Gap of a frustration-free condensate with 3 modes

N bosons with annihilators a, b, c have the Hamiltonian H/N, where H = B₁†B₁ + B₂†B₂ + B₃†B₃ + B₄†B₄ + B₅†B₅ + B₆†B₆ and
B₁ = a² − 2ab
B₂ = a² − ac
B₃ = a² − 4b²
B₄ = a² − c²
B₅ = 2ab − ac
B₆ = ac − 4b²
Bound the least nonzero level Δ as N → ∞.

All bounds are rounded outwards (lower ones down, upper ones up). The percentage width comes from the printed bounds.

H is a sum of positive terms hᵢⱼ, one for each pair of particles. On monomials in the creation operators it acts by differentiation, and is an integer matrix. Two particles: H = [[8,−2,−1,−8,−2], [−4,8,−2,0,0], [−2,−2,3,−8,0], [−8,0,−4,64,0], [−2,0,0,0,2]] on a²,ab,ac,b²,c²; and H = 0 on any other pair. So a pair term has norm at most 65.595.

Upper bounds. A condensate φ on which every B vanishes has zero energy. Move one boson to an eigenvector of the weighted sum of ∇B∇Bᵀ/|φ|². That state is an eigenstate of H/N up to an error of order 1/√N, so each nonzero eigenvalue x is at least Δ. For example, by amplitudes a:b:c,
2:1:2 has [[44,−56,−16], [−56,160,−24], [−16,−24,28]]/9, x(9x² − 232x + 976) = 0, so Δ ≤ (116 − 8√73)/9 ≤ 5.2943.

Lower bounds. H² sums products of pair terms that coincide (≥ 0), share one particle (T) or are disjoint (R ≥ 0). If T + tR ≥ κH for n particles and some fixed t, averaging over the n-subsets of N particles gives T + tR(n − 3)/(N − 3) ≥ κH(N − 2)/(n − 2). For large N the left side is at most H², so Δ ≥ κ/(n − 2). For n = 3, κ is the least generalized eigenvalue away from the zero mode. On the class of connected states on which H acts:
a³,a²b,a²c,ab²,abc,ac²,b³,b²c,bc²,c³: H = [[24,−4,−2,−8,0,−2,0,0,0,0], [−12,24,−4,−4,−1,0,−24,0,−2,0], [−6,−4,14,−8,−2,−2,0,−8,0,−6], [−24,−4,−8,80,−2,0,0,0,0,0], [0,−2,−4,−4,11,−4,−24,0,0,0], [−6,0,−2,0,−2,8,0,−8,0,0], [0,−8,0,0,−4,0,192,0,0,0], [0,0,−8,0,0,−8,0,64,0,0], [0,−2,0,0,0,0,0,0,2,0], [0,0,−2,0,0,0,0,0,0,6]], T = [[414,−92,−42,−232,28,−40,96,32,8,12], [−276,560,−56,−272,52,28,−3456,32,−32,24], [−126,−56,140,−160,4,−14,144,−40,8,−60], [−696,−272,−160,2336,−144,56,0,64,0,48], [168,104,8,−288,120,−32,−3264,16,0,0], [−120,28,−14,56,−16,50,48,−40,0,0], [96,−1152,48,0,−544,16,24576,0,0,0], [96,32,−40,64,8,−40,0,32,0,0], [24,−32,8,0,0,0,0,0,0,0], [12,8,−20,16,0,0,0,0,0,24]], κ = −2.378
That proves nothing.

Lower bounds on Δ as n grows. Knabe's version uses only the n-particle gap ε and the pair term's norm, and the other columns are κ/(n − 2):
n | largest matrix | gap ε of H ≥ | Knabe (ε − 65.595)/(n − 2) | t = 0 | t = 1 | t = 100 | seconds
3 | 10 | 1.932 | none | fails (≈ −2.4) | fails (≈ −2.4) | fails (≈ −2.4) | 0.02
4 | 15 | 5.742 | none | fails (≈ −0.76) | 0.522 | 1.92 | 0.03
5 | 21 | 11.42 | none | fails (≈ −0.29) | 2.24 | 5.269 | 0.03
7 | 36 | 27.95 | none | 0.446 | 4.41 | 5.2846 | 0.04
10 | 66 | 46.2 | none | 1.36 | 4.90 | 5.2889 | 0.04
15 | 136 | 72.83 | 0.556 | 2.32 | 5.07 | 5.2912 | 0.09
25 | 351 | 125.8 | 2.61 | 3.01 | 5.17 | 5.2925 | 0.7

So 5.2925 ≤ Δ ≤ 5.2943, a width of 0.034% of the upper bound. A worst state (uncertified) at n = 25, t = 100 has mean composition 44:11:45%, against 44:11:44% (100% in all before rounding) for the best condensate above.